Casimir bounds for a Heisenberg magnet in a field on an infinite two-leg ladder

Site i has spin sᵢ and spin vector Sᵢ (ħ = 1). H is the sum of h over all shifts of the site numbers by multiples of 2. Enclose the ground-state energy per cell, e₀, for
  (a) h = 3S₁·S₂ + 2S₁·S₃ + 2S₂·S₄ − 8(S₁ᶻ + S₂ᶻ), with all spins 1
  (b) h = 2S₁·S₂ + S₁·S₃ + S₂·S₄ − 2(S₁ᶻ + S₂ᶻ), with all spins 1/2

Bounds are rounded outwards (lower ones down, upper ones up). Percentages come from the rounded numbers as printed.

(a) Giving each term its own lowest eigenvalue, e₀ ≥ −30. Larger blocks can do better, and the addition of angular momenta solves some of them. Translates of a term count as the same term.

Two groups of sites whose spins add up to p and q have, at total spin S, a scalar product of at least [S(S+1) − p(p+1) − q(q+1)]/2. When a block's field μ equals one of its allowed values of S, S(S+1)/2 − μS is least there. Allowing single bonds to take shares of the field, write h as the sum of the left sides in
  (3/2)[S₃·S₁ − (S₁ + S₃)ᶻ] ≥ (3/2)[(2 − 2·2)/2 − 1] = −3
  (1/2)[S₃·S₁ − 2(S₁ + S₃)ᶻ] ≥ (1/2)[(6 − 2·2)/2 − 4] = −3/2
  3[S₁·S₂ − (S₁ + S₂)ᶻ] ≥ 3[(2 − 2·2)/2 − 1] = −6
  (3/2)[S₄·S₂ − (S₂ + S₄)ᶻ] ≥ −3
  (1/2)[S₄·S₂ − 2(S₂ + S₄)ᶻ] ≥ −3/2
The shared terms add up: 3/2 + 1/2 = 2 for S₁·S₃, S₂·S₄; −(3/2)·2 − (1/2)·4 − 3 = −8 for S₁ᶻ; −3 − (3/2)·2 − (1/2)·4 = −8 for S₂ᶻ. So e₀ ≥ −15. Allowing stars (a site with some of its neighbours) gains nothing.

Allowing bipartite blocks (two groups with every bond between them), write h as the sum of the left sides in
  (1/4)[S₃·(S₁ + S₅) − 2(S₁ + S₃ + S₅)ᶻ] ≥ (1/4)[(6 − 2 − 6)/2 − 4] = −5/4
  (1/4)[S₄·(S₂ + S₆) − 2(S₂ + S₄ + S₆)ᶻ] ≥ −5/4
  (5/4)[(S₁ + S₄)·(S₂ + S₃) − 2(S₁ + S₂ + S₃ + S₄)ᶻ] ≥ (5/4)[(6 − 2·6)/2 − 4] = −35/4
  (1/4)[(S₁ + S₄)·(S₂ + S₃) − 3(S₁ + S₂ + S₃ + S₄)ᶻ] ≥ (1/4)[(12 − 2·6)/2 − 9] = −9/4
Here (1/4)·2 + 5/4 + 1/4 = 2 for S₁·S₃, S₂·S₄; −(1/4)·6 − (5/4)·4 − (1/4)·6 = −8 for S₁ᶻ, S₂ᶻ; (5/4)·2 + (1/4)·2 = 3 for S₁·S₂. So e₀ ≥ −27/2 = −13.5.

For an upper bound, take the state, repeated every four sites, with
  S₂ + S₃ (spin 2) and S₁ + S₄ (spin 2) coupled to spin 2 up, with scalar product −3 and ⟨S₁ᶻ⟩ = ⟨S₂ᶻ⟩ = ⟨S₃ᶻ⟩ = ⟨S₄ᶻ⟩ = 1/2
In a group of sites at its largest spin p, Sᵢ acts as sᵢ/p times the group's spin, and an inner bond gives sᵢsⱼ. The moments follow from a rule: if spins p and q are coupled to total spin S with Sᶻ = S, the first has the mean z component [S(S+1) + p(p+1) − q(q+1)]/(2S + 2). A bond between separate factors of the state gives ⟨Sᵢᶻ⟩⟨Sⱼᶻ⟩. Two cells give e₀ ≤ [3·(−3/4) + 2·(−3/4) + 2·(−3/4) + 3·(−3/4) + 2·(1/2)·(1/2) + 2·(1/2)·(1/2) − 8·2]/2 = −45/4 = −11.25.

Hence −13.5 ≤ e₀ ≤ −11.25, a gap of 20% of the trial energy's depth below the spectrum's mean (at 0). A ring of 8 sites gives −12.579 (uncertified).

(b) Term by term, e₀ ≥ −5.

If the spins of two groups of sites add up to p ≥ q, the scalar product of their spin vectors is at least −q(p + 1). Allowing single bonds to take shares of the field, write h as the sum of the left sides in
  S₃·S₁ − (S₁ + S₃)ᶻ ≥ (2 − 2·(3/4))/2 − 1 = −3/4
  2S₁·S₂ ≥ −2·(1/2)·(3/2) = −3/2
  S₄·S₂ − (S₂ + S₄)ᶻ ≥ −3/4
Here −1·2 = −2 for S₁ᶻ, S₂ᶻ. So e₀ ≥ −3.

Allowing stars, write h as the sum of the left sides in
  (1/3)[S₃·S₁ − (S₁ + S₃)ᶻ] ≥ (1/3)[(2 − 2·(3/4))/2 − 1] = −1/4
  (4/3)[S₁·S₂ − (S₁ + S₂)ᶻ] ≥ (4/3)[(2 − 2·(3/4))/2 − 1] = −1
  (1/3)[S₄·S₂ − (S₂ + S₄)ᶻ] ≥ −1/4
  (1/3)S₃·(S₁ + S₄ + S₅) ≥ −(1/3)·(1/2)·(5/2) = −5/12
  (1/3)S₄·(S₂ + S₃ + S₆) ≥ −5/12
Here 1/3 + (1/3)·2 = 1 for S₁·S₃, S₂·S₄; −(1/3)·2 − 4/3 = −2 for S₁ᶻ; 4/3 + 1/3 + 1/3 = 2 for S₁·S₂; −4/3 − (1/3)·2 = −2 for S₂ᶻ. So e₀ ≥ −7/3 ≥ −2.3334.

Allowing bipartite blocks, write h as the sum of the left sides in
  (S₁ + S₄)·(S₂ + S₃) − (S₁ + S₂ + S₃ + S₄)ᶻ ≥ (2 − 2·2)/2 − 1 = −2
Here 1·2 = 2 for S₁·S₂; −1·2 = −2 for S₁ᶻ, S₂ᶻ. So e₀ ≥ −2.

For an upper bound, take the state, repeated every four sites, with
  S₁ + S₄ (spin 1) and S₂ + S₃ (spin 1) coupled to spin 1 up, with scalar product −1 and ⟨S₁ᶻ⟩ = ⟨S₂ᶻ⟩ = ⟨S₃ᶻ⟩ = ⟨S₄ᶻ⟩ = 1/4
Two cells give e₀ ≤ [2·(−1/4) − 1/4 − 1/4 + 2·(−1/4) + (1/4)·(1/4) + (1/4)·(1/4) − 2]/2 = −27/16 = −1.6875.

Hence −2 ≤ e₀ ≤ −1.6875, a gap of 19% of the trial energy's depth below the spectrum's mean (at 0). A ring of 12 sites gives −1.874.